Two-electron density-matrix bounds for gallane (GaH₃), (6e, 7o)

The model geometry is planar D3h, with these bond lengths in Å: each Ga–H 1.57. H is the Coulomb Hamiltonian of 6 electrons in the 7 natural orbitals of a ¹A₁ CASSCF/def2-SVP solution, with 14 inner orbitals (7 a₁, 1 a₂, 3 b₁, 3 b₂) kept full. This finite model is defined by its integrals in double precision, and its lower bounds say nothing about the continuum.

Orbitals (C2v labels; main atomic weights; outer means beyond the valence shells):
1 (a₁): σ(Ga–H); Ga 4s 50%, H2/H3 1s 40%
2 (b₂): σ(Ga–H2, Ga–H3); H2/H3 1s 60%, Ga 4p 39%
3 (a₁): σ(Ga–H1); H1 1s 48%, Ga 4p 38%
4 (a₁): σ*(Ga–H); Ga 4s 47%, H2/H3 1s 35%
5 (b₂): σ*(Ga–H2, Ga–H3); Ga 4p 55%, H2/H3 1s 39%
6 (a₁): σ*(Ga–H1); Ga 4p 55%, H1 1s 27%
7 (b₁): outer

The determinant Φ with occupations |2220000⟩ lies at −1924.7133 hartree. E is H's lowest singlet eigenvalue, in millihartree (mEh) from there, and −E will be called the correlation energy. How closely does each positivity condition bound E, and what does it forbid?

Energy bounds are rounded outwards (lower ones down, upper ones up). The gaps and percentages that follow come from the printed numbers, and are rounded down where marked ≥.

⟨H⟩ is linear in the one- and two-electron density matrices (the moments), so its minimum under conditions that every state obeys is a lower bound, here certified in interval arithmetic. The minimizing moments are called the optimum. With annihilators a, occupations n = a†a and their total N, ⟨B†B⟩ ≥ 0 for any linear combination B of monomials aa (D), a†a† (Q) or a†a (G). For aaa (T1) or a†aa (T2), the three-electron terms cancel in ⟨B†B + BB†⟩ ≥ 0. The moments are spin-invariant, and obey the sum rules ⟨X(N − 6)⟩ = ⟨XS_z⟩ = 0 for X = 1 or a†a. So the 6 electrons form 6 singlet and 9 triplet pairs, and the 8 holes 10 and 18. The 245 distinct moments fill blocks of these sizes.
operators | A₁ | A₂ | B₁ | B₂
D, Q, spin 0 | 14 | 2 | 4 | 8
D, Q, spin 1 | 7 | 2 | 4 | 8
G, spin 0 | 21 | 4 | 8 | 16
G, spin 1 | 21 | 4 | 8 | 16
T1, spin 1/2 | 40 | 16 | 20 | 36
T1, spin 3/2 | 8 | 8 | 7 | 12
T2, spin 1/2 | 124 | 48 | 61 | 110
T2, spin 3/2 | 48 | 24 | 27 | 48

H couples Φ by V = 97 mEh to a function with occupations |1121100⟩ that lies Δ = 1690 above it, so those two alone reach about Δ/2 − √(V² + Δ²/4) = −5.5. Full CI (152 ¹A₁ functions) gives a state Ψ with the leading weights |2220000⟩ 0.964, |1121100⟩ 0.0059, |2022000⟩ 0.0041, |2202000⟩ 0.0033, |2201010⟩ 0.0031, |2200020⟩ 0.0028 and occupations 1.984, 1.973, 1.970, 0.034, 0.017, 0.016, 0.006. Ψ proves E ≤ −47.7148 and is numerically exact, so a lower bound's gap to that is its own slack. Among cheaper upper bounds, CISD (35 functions) gives −46.58, CISDT (80 functions) gives −46.76 and CISDTQ (130 functions) gives −47.7087.

In the ladder, Pauli caps each spin orbital at one electron. An eigenvalue is the least value of a condition's mean square over B with coefficients of norm 1, and the last column has those below −10⁻⁵ of the next two conditions, at each optimum.
conditions | E ≥ | gap | gap over −E | seconds | eigenvalues
D | −1275 | 1227.2852 | 2572% | 0.02 | Q −1.9, G −5.5
D+Pauli | −1139 | 1091.2852 | 2287% | 0.02 | Q −1.0, G −1.7
DQ | −78.6 | 30.8852 | 65% | 0.03 | G −0.071, T1 −0.037
DG | −52.49 | 4.7752 | 10% | 0.05 | Q −0.014, T1 −0.014
DQG | −51.19 | 3.4752 | 7.3% | 0.06 | T1 −0.0054, T2 −0.0078
DQG+T1 | −48.321 | 0.6062 | 1.3% | 0.1 | T2 −0.00068
DQG+T2 | −47.7351 | 0.0203 | 0.043% | 0.6 | –
DQG+T1+T2 | −47.7349 | 0.0201 | 0.042% | 0.7 | –

D alone lets orbital 1 [σ(Ga–H)] hold 2.85 electrons, and Pauli closes 11% of the D gap.

The D+Pauli optimum violates Q, for example on orbitals 1 [σ(Ga–H)] and 2 [σ(Ga–H2, Ga–H3)]. Take B₁ = a†₁↑a†₁↓ and B₂ = a†₂↑a†₂↓.
rounded mean of | Ψ | D+Pauli
B₁†B₁ = (1−n₁↑)(1−n₁↓) = 1 − n₁↑ − n₁↓ + n₁↑n₁↓ | 0.003 | 0.226
B₂†B₂ = (1−n₂↑)(1−n₂↓) = 1 − n₂↑ − n₂↓ + n₂↑n₂↓ | 0.008 | 0.089
B₁†B₂ = a₁↓a₁↑a†₂↑a†₂↓ = a†₂↑a†₂↓a₁↓a₁↑ | 0.004 | −0.809
In the last column the cross term's size exceeds the Cauchy–Schwarz limit √(0.226×0.089) = 0.142. For B = B₁ + B₂, ⟨B†B⟩ = 0.226 + 0.089 − 2×0.809 = −1.303, against 0.019 in Ψ. In all, Q closes 97% of the D+Pauli gap. Imposing this 2×2 block alone gives E ≥ −1096, or 4.1% of the gain from Q. All of Q on these 2 orbitals gives E ≥ −991, or 14% of that gain.

The DQ optimum violates G, for example on orbitals 4 [σ*(Ga–H)] and 5 [σ*(Ga–H2, Ga–H3)]. Take B₁ = a†₅↑a₄↓ and B₂ = a†₄↑a₅↓.
rounded mean of | Ψ | DQ
B₁†B₁ = n₄↓(1−n₅↑) = n₄↓ − n₄↓n₅↑ | 0.013 | 0.002
B₂†B₂ = (1−n₄↑)n₅↓ = n₅↓ − n₄↑n₅↓ | 0.004 | −0.004
B₁†B₂ = a†₄↓a₅↑a†₄↑a₅↓ = −a†₄↑a†₄↓a₅↓a₅↑ | −0.005 | −0.011
The last column's −0.004 for B₂ is already impossible, and the cross term makes it worse. For B = B₁ + B₂, ⟨B†B⟩ = 0.002 − 0.004 − 2×0.011 = −0.024, against 0.007 in Ψ. In all, G closes 89% of the DQ gap. Imposing this 2×2 block alone gives E ≥ −76.1, or 9.1% of the gain from G. All of G on these 2 orbitals gives E ≥ −75.0, or 13% of that gain.

The DG optimum violates Q, for example on orbitals 2 [σ(Ga–H2, Ga–H3)], 3 [σ(Ga–H1)] and 4 [σ*(Ga–H)]. Take B₁ = a†₄↑a†₄↓, B₂ = a†₃↑a†₃↓ and B₃ = a†₂↑a†₂↓.
rounded mean of | Ψ | DG
B₁†B₁ = (1−n₄↑)(1−n₄↓) = 1 − n₄↑ − n₄↓ + n₄↑n₄↓ | 0.9751 | 0.9744
B₂†B₂ = (1−n₃↑)(1−n₃↓) = 1 − n₃↑ − n₃↓ + n₃↑n₃↓ | 0.0116 | 0.0105
B₃†B₃ = (1−n₂↑)(1−n₂↓) = 1 − n₂↑ − n₂↓ + n₂↑n₂↓ | 0.0084 | 0.0074
B₁†B₂ = a₄↓a₄↑a†₃↑a†₃↓ = a†₃↑a†₃↓a₄↓a₄↑ | −0.0573 | −0.0582
B₁†B₃ = a₄↓a₄↑a†₂↑a†₂↓ = a†₂↑a†₂↓a₄↓a₄↑ | −0.0636 | −0.0652
B₂†B₃ = a₃↓a₃↑a†₂↑a†₂↓ = a†₂↑a†₂↓a₃↓a₃↑ | 0.0028 | −0.0058
For B = B₁ + 5B₂ + 6B₃, the last column gives ⟨B†B⟩ = 0.9744 + 25×0.0105 + 36×0.0074 − 10×0.0582 − 12×0.0652 − 60×0.0058 = −0.2091, against 0.3993 in Ψ. In all, Q closes 27% of the DG gap. Imposing this 3×3 block alone gains next to nothing. All of Q on these 3 orbitals gains next to nothing.

The DQG optimum violates T1, for example on orbitals 1 [σ(Ga–H)], 2 [σ(Ga–H2, Ga–H3)], 3 [σ(Ga–H1)], 4 [σ*(Ga–H)] and 5 [σ*(Ga–H2, Ga–H3)]. Take B₁ = a₅↓a₃↑a₁↑ and B₂ = a₄↓a₃↑a₂↑ (braces are anticommutators).
rounded mean of | Ψ | DQG
{B₁†, B₁} = n₁↑n₃↑n₅↓ + (1−n₁↑)(1−n₃↑)(1−n₅↓) = 1 − n₁↑ − n₃↑ − n₅↓ + n₁↑n₃↑ + n₁↑n₅↓ + n₃↑n₅↓ | 0.0048 | 0.0046
{B₂†, B₂} = n₂↑n₃↑n₄↓ + (1−n₂↑)(1−n₃↑)(1−n₄↓) | 0.0036 | 0.0010
{B₁†, B₂} = [n₃↑ + (1−n₃↑)]a†₁↑a†₅↓a₄↓a₂↑ = a†₁↑a†₅↓a₄↓a₂↑ | 0.0039 | 0.0033
In the last column the cross term's size exceeds the Cauchy–Schwarz limit √(0.0046×0.0010) = 0.0021. For B = B₁ − 2B₂, ⟨B†B + BB†⟩ = 0.0046 + 4×0.0010 − 4×0.0033 = −0.0046, against 0.0036 in Ψ. In all, T1 closes 83% of the DQG gap. Imposing this 2×2 block alone gives E ≥ −51.12, or 2.4% of the gain from T1. All of T1 on these 5 orbitals gives E ≥ −50.75, or 15% of that gain.

The DQG optimum violates T2, for example on orbitals 1 [σ(Ga–H)], 2 [σ(Ga–H2, Ga–H3)], 4 [σ*(Ga–H)] and 5 [σ*(Ga–H2, Ga–H3)]. Take B₁ = a†₂↓a₅↑a₁↑ and B₂ = a†₁↓a₄↑a₁↑.
rounded mean of | Ψ | DQG
{B₁†, B₁} = n₁↑(1−n₂↓)n₅↑ + (1−n₁↑)n₂↓(1−n₅↑) = n₂↓ − n₁↑n₂↓ + n₁↑n₅↑ − n₂↓n₅↑ | 0.0072 | 0.0062
{B₂†, B₂} = n₁↑(1−n₁↓)n₄↑ + (1−n₁↑)n₁↓(1−n₄↑) | 0.0048 | 0.0006
{B₁†, B₂} = −[n₁↑ + (1−n₁↑)]a†₁↓a†₅↑a₄↑a₂↓ = −a†₁↓a†₅↑a₄↑a₂↓ | −0.0039 | −0.0033
In the last column the cross term's size exceeds the Cauchy–Schwarz limit √(0.0062×0.0006) = 0.0019. For B = B₁ + 2B₂, ⟨B†B + BB†⟩ = 0.0062 + 4×0.0006 − 4×0.0033 = −0.0046, against 0.0108 in Ψ. In all, T2 closes 99.4% of the DQG gap. Imposing this 2×2 block alone gives E ≥ −51.15, or 1.2% of the gain from T2. All of T2 on these 4 orbitals gives E ≥ −50.79, or 12% of that gain.

The DQG+T1 optimum violates T2, for example on orbitals 2 [σ(Ga–H2, Ga–H3)] and 7 [outer]. For B = a†₇↓a₇↑a₂↑, {B†, B} = n₂↑n₇↑(1−n₇↓) + (1−n₂↑)(1−n₇↑)n₇↓ = n₇↓ + n₂↑n₇↑ − n₂↑n₇↓ − n₇↑n₇↓ has the rounded mean 0.00000 in Ψ, but −0.00006 in that optimum. In all, T2 closes 97% of the DQG+T1 gap. Imposing this inequality alone gains next to nothing. All of T2 on these 2 orbitals gains next to nothing.

The optima's moments, here and above, are uncertified. In this selection, n with no arrow counts both spins, and S is an orbital's spin.
rounded mean of | Ψ | DQG+T1+T2 | DQG+T1 | DQG | DQ
n₁ | 1.984 | 1.984 | 1.983 | 1.980 | 1.975
n₂ | 1.973 | 1.973 | 1.973 | 1.973 | 1.966
n₃ | 1.970 | 1.970 | 1.969 | 1.969 | 1.965
n₄ | 0.034 | 0.034 | 0.035 | 0.034 | 0.035
n₅ | 0.017 | 0.017 | 0.017 | 0.019 | 0.024
n₆ | 0.016 | 0.016 | 0.016 | 0.019 | 0.024
n₇ | 0.006 | 0.006 | 0.006 | 0.007 | 0.010
a†₄↑a†₄↓a₂↓a₂↑ | −0.064 | −0.064 | −0.064 | −0.070 | −0.081
a†₄↑a†₄↓a₃↓a₃↑ | −0.057 | −0.057 | −0.058 | −0.065 | −0.062
a†₆↑a†₆↓a₃↓a₃↑ | −0.053 | −0.053 | −0.055 | −0.055 | −0.095
S₄·S₅ | −0.006 | −0.006 | −0.006 | −0.005 | −0.007
S₄·S₆ | −0.006 | −0.006 | −0.006 | −0.005 | −0.004

So −47.7349 ≤ E ≤ −47.7148. CISD provably holds at least 46.58/51.19 ≥ 90.9% of the correlation energy by DQG, and 46.58/47.7349 ≥ 97.5% by DQG+T1+T2.